A Delsarte–Yudin test of the axes through the 4-element subsets of 13 objects as a ground state of exp(−r²) on ℝP¹¹

N = 715 undirected axes in ℝ¹² act as classical particles. Two at an angle θ have the distance r = sin θ. The energy E sums exp(−r²) over all 255255 pairs, and E₀ is its minimum. The candidate is the axes through the vectors in ℝ¹³ with 4 entries 9 and 9 entries −4, normalized, in the hyperplane of zero sum.

Bounds are rounded outwards (lower ones down, upper ones up). Unlike other decimals, differences from a bound (also as percentages) use its printed value, and shares of the slack are rounded so that they add up.

Each has squared length 468. Moving j of the positive entries, in C(4, j) C(9, j) ways, lowers the dot product by 169j, so the inner product of the unit vectors is 1 − (13/36)j. For axes these inner products are squared.

With t = cos²θ, a pair has f(t) = exp(t − 1). The zonal polynomials of ℝP¹¹ are P₁ = (12t − 1)/11, P₂ = (224t² − 84t + 3)/143, P₃ = (384t³ − 288t² + 48t − 1)/143, P₄ = (12672t⁴ − 14784t³ + 5040t² − 504t + 7)/2431, … Decimals are calculated from unrounded values, and then rounded.
t | partners n | f | P₁ | P₂ | P₃ | P₄
1/144 | 336 | 0.370443051 | −1/12 | 11/648 | −37/7776 | 9757/6345216
25/324 | 216 | 0.397389049 | −2/297 | −1084/72171 | 15881/1948617 | −0.0033832
16/81 | 126 | 0.448220878 | 37/297 | −2449/72171 | 2777/1948617 | 0.0038850
529/1296 | 36 | 0.55331878 | 421/1188 | 24361/577368 | −0.022913 | −0.0052069
So E/N = ½ Σ n f = 143.350103. The candidate's structure factors S_k = 1 + Σ n P_k are S₁ = 0, S₂ = 3757/5346, S₃ = 298103/577368, S₄ = 1.0880, so it's a 1-design. Any configuration's S_k are sums of squares, and for h = Σ c_k P_k,
2E/N = 715c₀ − h(1) + Σ n (f − h) + Σ_(k≥1) c_k S_k.
A bound needs h ≤ f and c₁, c₂, … ≥ 0.

Interpolating f at its own 1/144, 1/144, 25/324, 25/324, 16/81, 16/81, 529/1296, 529/1296 gives Newton coefficients 0.370443051, 0.370443051, 0.189633881, 0.063954477, 0.0164982814, 0.0033688971, 0.000587652473, 8.68425821×10⁻⁵, and h = 0.402199377 + 0.410373744 P₁ + 0.15210435 P₂ + 0.0308137655 P₃ + 0.00408496283 P₄ + 0.000391624115 P₅ + (2.84993854×10⁻⁵) P₆ + (1.41551477×10⁻⁶) P₇. It proves E₀/N ≥ 143.2862, and misses the candidate by (c₂S₂ + c₃S₃ + c₄S₄ + c₅S₅ + c₆S₆ + c₇S₇)/2 ≈ 0.064.

In an ideal 3-design, the 714 partners would have Σt = 703/12, Σt² = 659/56, Σt³ = 2679/896. Gauss quadrature puts them at the roots of 10976t² − 3192t + 81, that is at 0.0281, 0.2627, with weights 549.8, 164.2. Let h touch f nearby. The divided differences of f at 1/20, 1/20, 5/19, 5/19 are
order 0: 0.386741023, 0.386741023, 0.478622973, 0.478622973
order 1: 0.386741023, 0.431051119, 0.478622973
order 2: 0.207874522, 0.223176597
order 3: 0.0717875082
Newton's products expand as
t − 1/20 = 1/30 + (11/12) P₁
(t − 1/20)² = 101/8400 + (121/480) P₁ + (143/224) P₂
(t − 1/20)²(t − 5/19) = 51/60800 + (8173/182400) P₁ + (3003/12160) P₂ + (143/384) P₃
So h = 0.402192051 + 0.41013097 P₁ + 0.150434055 P₂ + 0.0267333689 P₃. The slack f − h = (t − 1/20)²(t − 5/19)² f⁽⁴⁾(ξ)/24 is nonnegative, like every derivative of f. Hence E₀/N ≥ (715c₀ − h(1))/2 ≈ (715 × 0.402192051 − 0.989490445)/2, and
143.2889 ≤ E₀/N ≤ 143.3502.

These bounds differ by 0.0613, which is 26% of the 0.235 saved over random positions. Of the slack, 0.6% comes from t = 1/144, 0.1% from t = 25/324, 0.1% from t = 16/81, 1.5% from t = 529/1296, 86.4% from S₂ and 11.3% from S₃.

Lower degrees give 142.56 (degree 1, contacts at 0.082) and 143.267 (degree 2, contacts at 0, 0.201).